An expectation value from energy bounds for a hindered plane rotor

(a) A plane rotor has H = −d²/dθ² + V with V = (1/2) cos θ + 2 cos 2θ, on 2π-periodic functions and in units of its rotational constant. E₀ is its lowest energy. Enclose ⟨cos θ⟩₀, the average in the eigenstate of energy E₀.
(b) As in (a), with V = 2 cos θ + 2 cos 2θ.
(c) As in (a), with V = 9 cos θ + 2 cos 2θ.

Bounds are rounded outwards (lower ones down, upper ones up). Gaps and percentages come from the rounded numbers as printed.

(a) The ground state has no node, so work among states even in θ. With c = cos θ ∈ [−1, 1], V = 4c² + c/2 − 2.

If H + λO ≥ e, then E₀ + λ⟨O⟩₀ ≥ e. With an upper bound on E₀, each sign of λ bounds ⟨O⟩₀ from one side. Here O = c. Take ψ = 1 − c/10 − 3c²/5, so that ψ′ = (6c/5 + 1/10) sin θ. Averaging over the normalized measure, ⟨cⁿ⁺²⟩/⟨cⁿ⟩ = (n + 1)/(n + 2) and odd moments vanish, so ⟨c²⟩ = 1/2, ⟨c⁴⟩ = 3/8 and ⟨c⁶⟩ = 5/16. Then
  norm = ⟨9c⁴/25 + 3c³/25 − 119c²/100 − c/5 + 1⟩ = 27/200 − 119/200 + 1 = 27/50
  kinetic = ⟨−36c⁴/25 − 6c³/25 + 143c²/100 + 6c/25 + 1/100⟩ = −27/50 + 143/200 + 1/100 = 37/200
  potential = ⟨36c⁶/25 + 33c⁵/50 − 271c⁴/50 − 327c³/200 + 157c²/25 + 9c/10 − 2⟩ = 9/20 − 813/400 + 157/50 − 2 = −177/400
and E₀ ≤ (37/200 − 177/400)/(27/50) = −103/216 < −0.4768. That decimal is used below.

For real W(θ), integrating ‖ψ′ + Wψ‖² by parts gives H = A†A + U, with A = d/dθ + W and U = V + W′ − W². As A†A ≥ 0, H ≥ inf U, and a number lies under U if the difference can be written with no negative term.

With λ = 2, V becomes 4c² + 5c/2 − 2. For W = (−11c/8 − 3/4) sin θ,
  W′ = −11c²/4 − 3c/4 + 11/8 and W² = −121c⁴/64 − 33c³/16 + 85c²/64 + 33c/16 + 9/16
  U = 121c⁴/64 + 33c³/16 − 5c²/64 − 5c/16 − 19/16
  U + 1289/1000 = (c + 4/5)²[(121/64)(c − 14/55)² + 1/200] + (199/1600)(c + 2/5)² ≥ 0
so H + 2O ≥ −1289/1000 = −1.289. Hence ⟨O⟩₀ ≥ (−1289/1000 + 0.4768)/2 = −4061/10000 > −0.407.

With λ = −1/2, V becomes 4c² − 2. For W = (−c³/2 − 3c/2) sin θ,
  W′ = −2c⁴ − 3c²/2 + 3/2 and W² = −c⁸/4 − 5c⁶/4 − 3c⁴/4 + 9c²/4
  U = c⁸/4 + 5c⁶/4 − 5c⁴/4 + c²/4 − 1/2
  U + 21/40 = c⁸/4 + 5c⁶/4 − 5c⁴/4 + c²/4 + 1/40 = (c² − 1/2)²(c⁴/4 + 3c²/2 + 1/12) + (5/48)(c² − 1/5)² ≥ 0
so H − (1/2)O ≥ −21/40 = −0.525. Hence ⟨O⟩₀ ≤ (−21/40 + 0.4768)/(−1/2) = 241/2500 < 0.097.

So −0.407 ≤ ⟨cos θ⟩₀ ≤ 0.097, a gap of 94% of the observable's standard deviation (0.534). Numerically (uncertified) ⟨cos θ⟩₀ ≈ −0.1229. On the same scale the lower bound misses it by 53%, and the upper by 41%.

(b) With c = cos θ ∈ [−1, 1], V = 4c² + 2c − 2.

Take ψ = 1 − c/2 − c²/2, so that ψ′ = (c + 1/2) sin θ. Averaging over the normalized measure, ⟨cⁿ⁺²⟩/⟨cⁿ⟩ = (n + 1)/(n + 2) and odd moments vanish, so ⟨c²⟩ = 1/2, ⟨c⁴⟩ = 3/8 and ⟨c⁶⟩ = 5/16. Then
  norm = ⟨c⁴/4 + c³/2 − 3c²/4 − c + 1⟩ = 3/32 − 3/8 + 1 = 23/32
  kinetic = ⟨−c⁴ − c³ + 3c²/4 + c + 1/4⟩ = −3/8 + 3/8 + 1/4 = 1/4
  potential = ⟨c⁶ + 5c⁵/2 − 5c⁴/2 − 13c³/2 + 7c²/2 + 4c − 2⟩ = 5/16 − 15/16 + 7/4 − 2 = −7/8
and E₀ ≤ (1/4 − 7/8)/(23/32) = −20/23 < −0.869.

With λ = 2, V becomes 4c² + 4c − 2. For W = (−6c/5 − 17/15) sin θ,
  W′ = −12c²/5 − 17c/15 + 6/5 and W² = −36c⁴/25 − 68c³/25 + 7c²/45 + 68c/25 + 289/225
  U = 36c⁴/25 + 68c³/25 + 13c²/9 + 11c/75 − 469/225
  U + 209/100 = (36/25)(c² + 17c/18 + 1/20)² + (2/125)(c + 1/3)² + 1/5625 ≥ 0
so H + 2O ≥ −209/100 = −2.09. Hence ⟨O⟩₀ ≥ (−209/100 + 20/23)/2 = −2807/4600 > −0.611.

With λ = −2, V becomes 4c² − 2. For W = (−c³/2 − 3c/2) sin θ,
  W′ = −2c⁴ − 3c²/2 + 3/2 and W² = −c⁸/4 − 5c⁶/4 − 3c⁴/4 + 9c²/4
  U = c⁸/4 + 5c⁶/4 − 5c⁴/4 + c²/4 − 1/2
  U + 21/40 = c⁸/4 + 5c⁶/4 − 5c⁴/4 + c²/4 + 1/40 = (c² − 1/2)²(c⁴/4 + 3c²/2 + 1/12) + (5/48)(c² − 1/5)² ≥ 0
so H − 2O ≥ −21/40 = −0.525. Hence ⟨O⟩₀ ≤ (−21/40 + 20/23)/(−2) = −317/1840 < −0.172.

So −0.611 ≤ ⟨cos θ⟩₀ ≤ −0.172, a gap of 94% of the observable's standard deviation (0.467). Numerically (uncertified) ⟨cos θ⟩₀ ≈ −0.4308. On the same scale the lower bound misses it by 39%, and the upper by 55%.

(c) With c = cos θ ∈ [−1, 1], V = 4c² + 9c − 2.

Take ψ = 1 − 5c/2 + 3c²/2, so that ψ′ = (5/2 − 3c) sin θ. Averaging over the normalized measure, ⟨cⁿ⁺²⟩/⟨cⁿ⟩ = (n + 1)/(n + 2) and odd moments vanish, so ⟨c²⟩ = 1/2, ⟨c⁴⟩ = 3/8 and ⟨c⁶⟩ = 5/16. Then
  norm = ⟨9c⁴/4 − 15c³/2 + 37c²/4 − 5c + 1⟩ = 27/32 + 37/8 + 1 = 207/32
  kinetic = ⟨−9c⁴ + 15c³ + 11c²/4 − 15c + 25/4⟩ = −27/8 + 11/8 + 25/4 = 17/4
  potential = ⟨9c⁶ − 39c⁵/4 − 35c⁴ + 313c³/4 − 119c²/2 + 19c − 2⟩ = 45/16 − 105/8 − 119/4 − 2 = −673/16
and E₀ ≤ (17/4 − 673/16)/(207/32) = −1210/207 < −5.8454. That decimal is used below.

With λ = 2, V becomes 4c² + 11c − 2. For W = (−9c/10 − 7/3) sin θ,
  W′ = −9c²/5 − 7c/3 + 9/10 and W² = −81c⁴/100 − 21c³/5 − 4171c²/900 + 21c/5 + 49/9
  U = 81c⁴/100 + 21c³/5 + 6151c²/900 + 67c/15 − 589/90
  U + 3407/450 = (c + 2/3)²(c + 1)(81c/100 + 231/100) + c²/225 ≥ 0
so H + 2O ≥ −3407/450 > −7.572. Hence ⟨O⟩₀ ≥ (−3407/450 + 5.8454)/2 > −0.863.

With λ = −1, V becomes 4c² + 8c − 2. For W = (−c − 77/40) sin θ,
  W′ = −2c² − 77c/40 + 1 and W² = −c⁴ − 77c³/20 − 4329c²/1600 + 77c/20 + 5929/1600
  U = c⁴ + 77c³/20 + 7529c²/1600 + 89c/40 − 7529/1600
  U + 203/40 = (c + 1)[(c + 2/5)²(c + 159/80) + (1/16)(c + 169/200)² + 4319/640000] ≥ 0
so H − O ≥ −203/40 = −5.075. Hence ⟨O⟩₀ ≤ (−203/40 + 5.8454)/(−1) = −963/1250 < −0.770.

So −0.863 ≤ ⟨cos θ⟩₀ ≤ −0.770, a gap of 43% of the observable's standard deviation (0.214). Numerically (uncertified) ⟨cos θ⟩₀ ≈ −0.8292. On the same scale the lower bound misses it by 16%, and the upper by 28%.